Is there a gap in a qubit chain with the moves 0011 ↔ 1010 and 0111 ↔ 1101?

Each site of an infinite chain has the states |0⟩, |1⟩, and H = Σhᵢ, where hᵢ acts on 4 consecutive sites as P₁ + P₂ + (1/2)P₃, with orthogonal projectors on
P₁: |0011⟩ + 3|1010⟩
P₂: 2|0111⟩ − 3|1101⟩
P₃: the span of |0010⟩, |0110⟩
Bound Δ, the infimum of the positive spectrum over all finite defects and domain walls between zero-energy states.

Lower bounds on the levels εₘ are rounded down.

The moves conserve the count N(1). Up to period 3, the repeating patterns on which no term acts are 0 and 1.

Upper bounds. H maps a finite defect in such patterns only to other shapes and positions of it, and any positive level among these is at least Δ (z is the Bloch phase per step, tried at ±1). A search of hundreds of defects for low levels gave these examples:
- …000 11001 000… and …000 1010001 000… form a closed class, which stays in place. On it 10H = [[11,3], [3,19]]. Here the lowest level is 1.
- …000 1 000… cannot move. On it H = 1/2.
- …111 0 111… only hops, in steps of 2. On it 13H = 13 − 6z − 6z⁻¹. At z = 1 this is 1/13.

On 5 sites, h₁+h₂ splits the strings on which it acts into connected classes:
00010 (and 5 more with this spectrum): 1/2
00011 01010 (and 2 more with this spectrum): [[1,3], [3,9]]/10, eigenvalues 0, 1
00110 10100: [[6,3], [3,9]]/10, characteristic polynomial 20x² − 30x + 9, eigenvalues (15 − 3√5)/20, (15 + 3√5)/20
00111 01101 10101: [[53,−60,39], [−60,155,0], [39,0,117]]/130, characteristic polynomial 130x³ − 325x² + 211x − 18, eigenvalues 0.100, 0.961, 1.44
01110 10011 11010: [[40,0,−60], [0,13,39], [−60,39,207]]/130, characteristic polynomial x(130x² − 260x + 49), eigenvalues 0, 0.211, 1.79

On 7 sites, h₁+h₂+h₃+h₄ has these lowest classes:
0000011 0001010 (and 1 more with this spectrum): [[1,3], [3,14]]/10, characteristic polynomial 20x² − 30x + 1, eigenvalues (15 − √205)/20, (15 + √205)/20
0001110 0010011 0011010 0100011 0101010 1010010: [[53,0,−60,0,39,0], [0,78,39,0,0,0], [−60,39,285,0,0,39], [0,0,0,13,39,0], [39,0,0,39,234,0], [0,0,39,0,0,182]]/130, eigenvalues 0.0365, 0.237, 0.564, 1.32, …
the 11 strings connected to 0001111: eigenvalues 0.0507, 0.0990, 0.162, 0.253, …
0101111 0111011 1001111 1011011 1101011: [[40,−60,0,0,0], [−60,130,0,0,−60], [0,0,53,−60,39], [0,0,−60,155,0], [0,−60,39,0,207]]/130, eigenvalues 0.0321, 0.154, 0.989, 1.39, …
0111110 1101110 1110011 1111010: [[40,−60,0,0], [−60,130,0,−60], [0,0,13,39], [0,−60,39,207]]/130, characteristic polynomial x(x − 1)(1690x² − 3380x + 277), eigenvalues 0, 0.0856, 1, 1.91

Lower bounds. Let εₘ be the least nonzero level of m consecutive terms with open ends. Terms more than 3 apart commute, so their products are ≥ 0, and ‖h‖ ≤ 1. Squaring the block and adding its translates, as Knabe did, then gives Δ ≥ (mεₘ − 3²)/(m − 3), which no length below makes positive. A semidefinite program also looks for a γ for which H² − γH splits into positive m-term pieces and positive distant products, so Δ ≥ γ.
m | largest matrix | εₘ ≥ | in the class of | unknowns in the program | γ | seconds
4 | 11 | 0.0320 | 0101111 | 86 | fails (≈ −0.20) | 0.1
5 | 20 | 0.0326 | 01011111 | 301 | fails (≈ −0.043) | 0.1
6 | 39 | 0.0326 | 010111111 | 1074 | none | 0.6
7 | 73 | 0.0129 | 0111111110 | 3920 | none | 9.7
8 | 140 | 0.0129 | 01111111100 | – | not run | 0.1
9 | 263 | 0.00525 | 011111111110 | – | not run | 0.3

So Δ ≤ 1/13, and none of these lower bounds is positive.